Three proposed lower bounds for three attracting masses, 1, 7 and 7

In the 3D continuum (ħ = 1), three particles with masses 1, 7 and 7 have
H = p₁²/2 + p₂²/14 + p₃²/14 − 5/r₁₂ − 3/r₁₃ − 5/r₂₃.
E is the bottom of the spectrum at zero total momentum, with no exchange symmetry imposed.
Test these claims.
(a) Give the pairs 8/15, 8/15 and 14/15 of their own relative kinetic energy, which divides their ground states by those numbers: E ≥ −(175/16)/(8/15) − (63/16)/(8/15) − (175/4)/(14/15).
(b) The local energy of exp(−35r₁₂/16 − 21r₁₃/16 − 35r₂₃/4) is at least its value for a large triangle, where the 1/r terms vanish and no cosine exceeds 1: E ≥ (−175/16 − 63/16 − 175/4 − 735/64 − 175/16 − 105/16)/4.
(c) Replace each −g/r by its tangent in r², −3g/(2d) + gr²/(2d³), with g/d³ = 30mᵢmⱼ. All six modes then have frequency √450, so E ≥ 3√450 − 1.5·(5250^(1/3) + 1890^(1/3) + 36750^(1/3)).

Final and intermediate bounds are rounded outwards (lower ones down, upper ones up) unless marked otherwise, with their coefficients rounded in the safe direction. Gaps come from the printed bounds.

1. A trial state. Any state's mean energy bounds E from above. Put r₁₂ = x + y, r₁₃ = x + z, r₂₃ = y + z, with volume r₁₂r₁₃r₂₃ dx dy dz. For the weight exp(−αx − βy − γz), let Π = αβγ. In units of 1/Π³, the overlap (the integral of 1) is 2(α + β + γ)(αβ + αγ + βγ) − 4Π, and the integral of 1/r₁₂ is 2α²β² + (α + β + γ)Π. By parts, ψ = e^(−F) has ⟨p²⟩ = ⟨∇²F⟩/2. Take ψ = exp(−r₁₂/2 − r₁₃/2 − 5r₂₃/2).
ψ² has (α, β, γ) = (2, 6, 6), Π = 72 and overlap 2·14·60 − 4·72 = 1392. 1/r₁₂ gives 2·12² + 1008 = 1296, 1/r₁₃ gives 2·12² + 1008 = 1296 and 1/r₂₃ gives 2·36² + 1008 = 3600.
Then p₁² gives (1/2)·1296 + (1/2)·1296 = 1296, p₂² gives (1/2)·1296 + (5/2)·3600 = 9648 and p₃² gives (1/2)·1296 + (5/2)·3600 = 9648. The kinetic energy is (1/2)·1296 + (1/14)·9648 + (1/14)·9648 = 14184/7 and the net attraction is 5·1296 + 3·1296 + 5·3600 = 28368.
Multiplying the exponents by λ gives ⟨H⟩ ≤ 1.4557λ² − 20.379λ. At λ ≈ 7.000, E ≤ −20.379²/(4·1.4557) ≤ −71.32.

2. A bound that holds. Each of these momenta is conjugate to its pair's separation, and is squared using p₁ + p₂ + p₃ = 0:
k₁₂ = 0.93p₁ − 0.07p₂, k₁₂² = 0.93p₁² + 0.07p₂² − 0.0651p₃²
k₁₃ = 0.9p₁ − p₃/10, k₁₃² = 0.9p₁² − 0.09p₂² + p₃²/10
k₂₃ = p₂/2 − p₃/2, k₂₃² = −p₁²/4 + p₂²/2 + p₃²/2
The kinetic energy is at least 0.342k₁₂² + 0.24k₁₃² + 0.138k₂₃², term by term:
p₁²: 0.93·0.342 + 0.9·0.24 − (1/4)·0.138 ≤ 1/2
p₂²: 0.07·0.342 − 0.09·0.24 + (1/2)·0.138 ≤ 1/14
p₃²: −0.0651·0.342 + 0.1·0.24 + (1/2)·0.138 ≤ 1/14
As ak² − g/r ≥ −g²/(4a), E ≥ −(25/0.342 + 9/0.24 + 25/0.138)/4 ≥ −72.94.

3. The claims.
(a) comes to −74.77 (rounded down), and is sound. At zero total momentum the pairs' kinetic energies add up to the total with the weights (mᵢ + mⱼ)/15, which are 8/15, 8/15 and 14/15.
(b) comes to −21.91 (rounded down), and is false: the trial state lies at least 49.41 below it. Those exponents are half the cusp values, so −5/(2r₁₂) − 3/(2r₁₃) − 5/(2r₂₃) is left over and the local energy has no lower bound.
(c) comes to −30.85 (rounded down), and is false: the trial state lies at least 40.47 below it. −1/r is concave in r², so its tangents lie above it, and the number is an upper bound.

Result: −72.94 ≤ E ≤ −71.32. Relative to the trial state's total binding, 71.32, the gaps are 2.3% (shared kinetic energy) and 4.8% (claim (a)).